Ising model on the square lattice, with J₁, J₂, W₁, W₂ and h

The infinite square lattice consists of the integer points (x, y), with metric R² = x² + y². Each site has a spin σ = ±1, and H = Σ J σᵢσⱼ + Σ W σᵢσⱼσₖ − Σ h σᵢ, counting each pair once, with couplings labelled by symmetry class. W₁ acts on every image of the right triangle (0,0), (1,0), (0,1) (4 per site). W₂ acts on every image of the straight row (0,0), (1,0), (2,0) (2 per site).

class | R² | example | pairs per site
1 | 1 | (0,0) to (1,0) | 2
2 | 2 | (0,0) to (1,1) | 2

Bound the ground-state energy per site, E₀, for (J₁, J₂, W₁, W₂, h) = (3, −1, 1, 1, 13), (4, 1, 1, −1, 7), (5, 4, 2, 1, 23), (4, 3, 1, −2, 8) and (6, 1, 1, 1, 41).

With spatial averages M = ⟨σ⟩, C = ⟨σᵢσⱼ⟩ and T = ⟨σᵢσⱼσₖ⟩, the energy per site is E = 2J₁C₁ + 2J₂C₂ + 4W₁T₁ + 2W₂T₂ − hM. An inequality that holds in every state of a small cluster can be averaged over all the cluster's symmetry images. That makes it a linear constraint on these moments in any configuration, periodic or not. Below, a, b, c, … are the values on a cluster's sites, in order, and brackets give the classes of their pairs. Each step adds a constraint that the last optimum violates, and minimizes E again. The steps were picked from a wider search, with the final certificate known.

For (3, −1, 1, 1, 13), E = −13M + 6C₁ − 2C₂ + 4T₁ + 2T₂. Term by term, E ≥ −27 at the moments (M, C₁, C₂, T₁, T₂) = (1, −1, 1, −1, −1).
On the pair a (0,0), b (1,0) [in class 1], L₁ = ⟨(1−a)(1−b)⟩ = 1 − 2M + C₁ ≥ 0. It was −2 at the last optimum; now linear programming gives E ≥ −15 at (1, 1, 1, −1, −1).
On the right triangle a (0,0), b (1,0), c (0,1) [bc in class 2; abc in T₁], ⟨(1−a)(1−b)(1+c) + (1−a)(1+b)(1−c)⟩ = 2 − 2M − 2C₂ + 2T₁, so L₂ = 1 − M − C₂ + T₁ ≥ 0. It was −2; now E ≥ −12 at (0, −1, 0, −1, −1).
On (0,0), (1,0), (0,1) [ab, ac in class 1; bc in 2], ⟨(a+b+c)²⟩ = 3 + 4C₁ + 2C₂ ≥ 1, as the sum is odd, so L₃ = 1 + 2C₁ + C₂ ≥ 0. It was −1; now E ≥ −35/3 at (1/3, −1/3, −1/3, −1, −1).
On the square a (0,0), b (1,0), c (0,1), d (1,1) [ab, ac, bd, cd in 1; ad, bc in 2], ⟨(a+b+c+d−1)²⟩ = 5 − 8M + 8C₁ + 4C₂ ≥ 1, so L₄ = 1 − 2M + 2C₁ + C₂ ≥ 0. It was −2/3; now E ≥ −11 at (1, 1, −1, −1, −1).
On (0,0), (1,0), (2,0), add these lines, whose means follow the arrows:
  −(a + c) → −2M
  −(ab + bc) → −2C₁
  2abc → 2T₂
Over 2³ states the least sum is −2, so L₅ = 1 − M − C₁ + T₂ ≥ 0. It was −2; now E ≥ −31/3 at (1/3, −1/3, 1/3, −1/3, −1).
The certificate is E + 31/3 = (7/3)L₁ + 4L₂ + 2L₄ + (1/3)L₅ + (5/3)(1 + T₂), in which no term is negative. From above, a search of periodic cells suggests σ = −1 only where x − y ≡ 0 mod 3 (3-site cell). Per cell 4 of 6 and 2 of 6 pairs are antiparallel, which matches the optimum, so E₀ = −31/3.
Relative to the ordering energy (a uniformly random configuration’s energy minus this one’s), 31/3, the gap went 161%, 45%, 16%, 13%, 6.5%, 0, and dropping one constraint reopens it to 11% (L₁), 39% (L₂), 13% (L₄) or 6.5% (L₅). For general couplings the multipliers are (2J₁ − 8J₂ − 20W₁ + h)/3 on L₁, 4W₁ on L₂, 2J₂ + 4W₁ on L₄, (4J₂ + 4W₁ + h − 4J₁)/3 on L₅ and (4J₁ − 4J₂ − 4W₁ + 6W₂ − h)/3 on (1 + T₂). Varying h alone, the proof holds for 12 ≤ h ≤ 18.

For (4, 1, 1, −1, 7), E = −7M + 8C₁ + 2C₂ + 4T₁ − 2T₂. With L₁ to L₅, E ≥ −10 at (0, −1/2, 0, −1, 1).
On the sites of L₅, add:
  −(a + c) → −2M
  ab + bc → 2C₁
  −2abc → −2T₂
Over 2³ states the least sum is −2, so L₆ = 1 − M + C₁ − T₂ ≥ 0. It was −1/2; now E ≥ −9 at (0, −1/2, 0, −1, 1/2).
On (0,0), (1,0), (0,1) [ab, ac in 1; bc in 2; abc in T₁], L₇ = ⟨(1+a)(1+b)(1+c)⟩ = 1 + 3M + 2C₁ + C₂ + T₁ ≥ 0. It was −1; now E ≥ −43/5 at (1/5, −1/5, −1/5, −1, 3/5).
On the square a (0,0), b (1,0), c (0,1), d (1,1), add:
  a + b + c + d → 4M
  2(ab + ac + bd + cd) → 8C₁
  2(ad + bc) → 4C₂
  3(abc + abd + acd + bcd) → 12T₁
Over 2⁴ states the least sum is −4, so L₈ = 1 + M + 2C₁ + C₂ + 3T₁ ≥ 0. It was −12/5; now E ≥ −7 at (1, 1, −1, −1, 1).
On (0,0), (1,1) [in class 2], L₉ = ⟨(1−a)(1−b)⟩ = 1 − 2M + C₂ ≥ 0. It was −2; now E ≥ −13/2 at (1/2, 0, 0, −1/2, 1/2).
The certificate is E + 13/2 = (5/4)L₂ + (25/12)L₄ + 2L₆ + (11/12)L₈ + (1/4)L₉. Take σ = −1 only at (0,0), with periods (2,0), (0,2) (4-site 2×2 cell). Per cell 4 of 8 and 4 of 8 pairs are antiparallel, which matches the optimum, so E₀ = −13/2.
Relative to the ordering energy, 13/2, the gap went 54%, 38%, 32%, 7.7%, 0, and dropping one constraint reopens it to 4.3% (L₄), 23% (L₆), 32% (L₈) or 7.7% (L₉). Dropping just L₂ costs nothing. For general couplings the multipliers are (4W₁ + 2W₂ + h − 4J₂)/4 on L₂, (12J₁ − 4J₂ − 12W₁ + 14W₂ + h)/12 on L₄, −2W₂ on L₆, (4J₂ + 12W₁ − 2W₂ − h)/12 on L₈ and (4J₂ + 4W₁ + h − 4J₁ − 2W₂)/4 on L₉. Varying h alone, the proof holds for 6 ≤ h ≤ 18. Below 6 the structure is beaten by σ = −1 only where x + y ≡ 0 mod 2 (2-site √2×√2 cell), with moments (0, −1, 1, 0, 0).

For (5, 4, 2, 1, 23), E = −23M + 10C₁ + 8C₂ + 8T₁ + 2T₂. With L₁ to L₉, E ≥ −33/2 at (1/2, 0, 0, −1/2, −1/2).
On the centred square a (0,−1), b (−1,0), c (0,0), d (1,0), e (0,1), add:
  −(a + b + d + e) → −4M
  −(ac + bc + cd + ce) → −4C₁
  ab + ad + be + de → 4C₂
  abc + acd + bce + cde → 4T₁
  2(ace + bcd) → 4T₂
Over 2⁵ states the least sum is −4, so L₁₀ = 1 − M − C₁ + C₂ + T₁ + T₂ ≥ 0. It was −1/2; now E ≥ −31/2 at (1/2, 0, 0, −1/2, 0).
The certificate is E + 31/2 = (15/4)L₂ + (21/4)L₄ + (3/4)L₈ + (15/4)L₉ + 2L₁₀. Take σ = −1 only where 2x + y ≡ 0 mod 4 (4-site cell). Per cell 4 of 8 and 4 of 8 pairs are antiparallel, which matches the optimum, so E₀ = −31/2.
Relative to the ordering energy, 31/2, the gap went 6.5%, 0, and dropping one constraint reopens it to 1.1% (L₄), 9.7% (L₈), 9.7% (L₉) or 6.5% (L₁₀). Dropping just L₂ costs nothing. As C₁ = (1/2)L₄ − (1/2)L₉, any configuration within ε of E₀ has −(2/15)ε ≤ C₁ ≤ (2/21)ε.

For (4, 3, 1, −2, 8), E = −8M + 8C₁ + 6C₂ + 4T₁ − 4T₂. With L₁ to L₁₀, E ≥ −10 at (0, 0, −1, 0, 1).
On the sites of L₁₀, add:
  −(a + b + d + e) → −4M
  ac + bc + cd + ce → 4C₁
  ab + ad + be + de → 4C₂
  −(abc + acd + bce + cde) → −4T₁
  −2(ace + bcd) → −4T₂
Over 2⁵ states the least sum is −4, so L₁₁ = 1 − M + C₁ + C₂ − T₁ − T₂ ≥ 0. It was −1; now E ≥ −26/3 at (1/3, 0, −1/3, −1/3, 2/3).
The certificate is E + 26/3 = (2/9)L₄ + (8/3)L₆ + (16/9)L₈ + (8/3)L₉ + (4/3)L₁₁. Take σ = −1 only where 3x + 2y ≡ 0, 2 mod 6 (6-site cell). Per cell 6 of 12 and 8 of 12 pairs are antiparallel, which matches the optimum, so E₀ = −26/3.
Relative to the ordering energy, 26/3, the gap went 15%, 0, and dropping one constraint reopens it to 1.2% (L₄), 15% (L₆), 43% (L₈), 15% (L₉) or 15% (L₁₁). The simpler choice of σ = −1 only at (0,0), with periods (2,0), (0,2) (4-site 2×2 cell) has moments (1/2, 0, 0, −1/2, 1/2), so the certificate's nonzero term is L₁₁ = 1/2, and it lies (4/3)·(1/2) = 2/3 above the lower bound.

For (6, 1, 1, 1, 41), E = −41M + 12C₁ + 2C₂ + 4T₁ + 2T₂. With L₁ to L₁₁, E ≥ −23 at (3/5, 1/5, 1/5, −1/5, −1/5).
The certificate is E + 23 = 14L₁ + 3L₂ + L₅ + 4L₉ + L₁₀. Take σ = −1 only where 2x − y ≡ 0 mod 5 (5-site √5×√5 cell). Per cell 4 of 10 and 4 of 10 pairs are antiparallel, which matches the optimum, so E₀ = −23.
Relative to the ordering energy, 23, dropping one constraint reopens the gap to 52% (L₁), 26% (L₂), 8.7% (L₅), 17% (L₉) or 2.2% (L₁₀). For general couplings the multipliers are 2J₁ + 2W₂ on L₁, (8W₁ + h − 4J₁ − 4J₂ − 6W₂)/5 on L₂, (4W₂ + h − 4J₁ − 4J₂ − 12W₁)/5 on L₅, (2J₂ + 2h − 8J₁ − 4W₁ − 12W₂)/5 on L₉ and (4J₁ + 4J₂ + 12W₁ + 6W₂ − h)/5 on L₁₀. Varying h alone, the proof holds for 36 ≤ h ≤ 46. Below 36 the structure is beaten by σ = −1 only where 2x + y ≡ 0 mod 4 (4-site cell), with moments (1/2, 0, 0, −1/2, 0). Above 46 it is beaten by σ = +1 everywhere, with moments (1, 1, 1, 1, 1).

The searches whose results were kept took 0.8 s.